When do the charges 3 and −4 bind the state (0,1,1)?

An electron in ℝ³ has H = −½Δ − 3/r_A + 4/r_B in atomic units, with A and B fixed R apart. In ξ = (r_A+r_B)/R and η = (r_B−r_A)/R, that state has axial angular momentum m = 1, no node in ξ and one node in η. We enclose the critical distance R* beyond which its energy E is negative.

Bounds are rounded outwards (lower ones down, upper ones up). Gaps and percentages come from the printed bounds, and the last table's shares are rounded down.

Far apart it is A's n = 3 parabolic state with n₁ = 0 and n₂ = 1, and E ≈ −1/2 + 4/R + 6/R², whose first two terms cancel at R = 8. By scaling, a level once bound stays so as R grows. At zero energy, 2r_Ar_B·H splits into X = −∂(ξ²−1)∂ + 1/(ξ²−1) + Rξ and Y = −∂(1−η²)∂ + 1/(1−η²) − 7Rη. The state is bound exactly when X's lowest eigenvalue α and Y's second β have α + β < 0.
Put κ² = 2R and x = κ(ξ−1). Expand in Laguerre functions, f = √x e^(−x/2) Σ cₖLₖ⁽¹⁾(x), whose squared norms go as the binomials C(k+1,1). X is the diagonal κ(2k+2) + κ²/2 + ¼, plus D†D with D = x d/dx + ½, minus 0.5κ/(x+2κ). D†D is a sum of squares, Σ ¼C(k+1,1)[k·cₖ₋₁ − (k+2)cₖ₊₁]². The last term is −1/4 plus more squares, since f²x/(x+2κ) is the minimum of (f−d)² + xd²/(2κ) over a second series d with coefficients dₖ. On series Σ (2l+1)uₗPₗ⁽¹⁾(η) of associated Legendre functions, Y has the form Σ C(l+1,2)[(2l+1)(l²+l−7R)uₗ² + 7R(l+2)(uₗ−uₗ₊₁)²]. Dropping squares lowers every eigenvalue, setting coefficients to zero raises it, and the negative pivots of Gaussian elimination count a form's negative eigenvalues. Forms are shown rounded, but their pivots come from the exact ones.

Take κ = 4, so R = 8, and drop the squares that reach k ≥ 3 or l ≥ 10. X − 16 leaves a tail ≥ 24.0 and
16c₁² + 48c₂² + 0.25(2c₁)² + 0.5(c₀ − 3c₂)² + 0.25(c₀ − d₀)² + 0.5(c₁ − d₁)² + 0.75(c₂ − d₂)² + 0.0625(d₀ − d₁)² + 0.1875(d₁ − d₂)²,
with the pivots 0.313 (d₀), 0.550 (c₀), 0.733 (d₁), 17.2 (c₁), 0.889 (d₂), 48.4 (c₂), so α ≥ 16. Y + 16 leaves a tail ≥ 70.0 and this matrix:
l | diagonal | to l+1 | pivot
1 | 54 | −168 | 54.0
2 | 330 | −672 | −193
3 | 1176 | −1680 | 3520
4 | 3240 | −3360 | 2438
5 | 7590 | −5880 | 2960
6 | 15834 | −9408 | 4152
7 | 30240 | −14112 | 8922
8 | 53856 | −20160 | 31535
9 | 62910 | – | 50022
With one negative pivot, β ≥ −16, so R* ≥ 8.

Take κ = 4.1, so R = 8.405, and zero the coefficients with k ≥ 3 or l ≥ 10. X − 17.3 leaves the form
−0.695c₀² + 15.01c₁² + 47.12c₂² + 0.25(2c₁)² + 0.5(c₀ − 3c₂)² + 0.75(2c₁)² + (3c₂)² + 0.25(c₀ − d₀)² + 0.5(c₁ − d₁)² + 0.75(c₂ − d₂)² + 0.06098(d₀ − d₁)² + 0.1829(d₁ − d₂)² + 0.3659d₂²,
with the pivots 0.311 (d₀), −0.146 (c₀), 0.748 (d₁), 19.2 (c₁), 1.25 (d₂), 76.1 (c₂), so α < 17.3. Y + 17.3 leaves this matrix:
l | diagonal | to l+1 | pivot
1 | 57.9 | −176.5 | 57.9
2 | 349.5 | −706.0 | −189
3 | 1231 | −1765 | 3874
4 | 3357 | −3530 | 2553
5 | 7805 | −6178 | 2923
6 | 16189 | −9884 | 3133
7 | 30786 | −14826 | −402
8 | 54652 | −21181 | 601792
9 | 91742 | – | 90996
With 2 negative pivots, β < −17.3, so R* < 8.405.

With R tuned, longer cuts close in on R*:
Laguerre terms | Legendre terms | R* ≥ | R* < | gap/R* | time
2 | 3 | 4.32 | none | – | 10 ms
2 | 5 | 6.1 | 10.4 | 52% | 10 ms
2 | 7 | 7.84 | 8.35 | 6.2% | 10 ms
3 | 9 | 8.2666 | 8.2723 | 0.069% | 20 ms
4 | 11 | 8.2695 | 8.2718 | 0.028% | 20 ms
6 | 11 | 8.271478 | 8.271530 | 0.00063% | 40 ms
9 | 11 | 8.2715171 | 8.2715240 | 8.3×10⁻⁵% | 50 ms
The estimate 8 was 3.3% too small.

Past 8.27, separation at E < 0 encloses the energy:
R | E | share of −1/2, at least | large-R series
9.1 | [−0.0365, −0.0364] | 7.2% | 0.0120
11 | [−0.110, −0.109] | 21% | −0.0868
13 | [−0.169, −0.168] | 33% | −0.157
17 | [−0.249, −0.248] | 49% | −0.244
25 | [−0.332, −0.331] | 66% | −0.330
41 | [−0.400, −0.399] | 79% | −0.399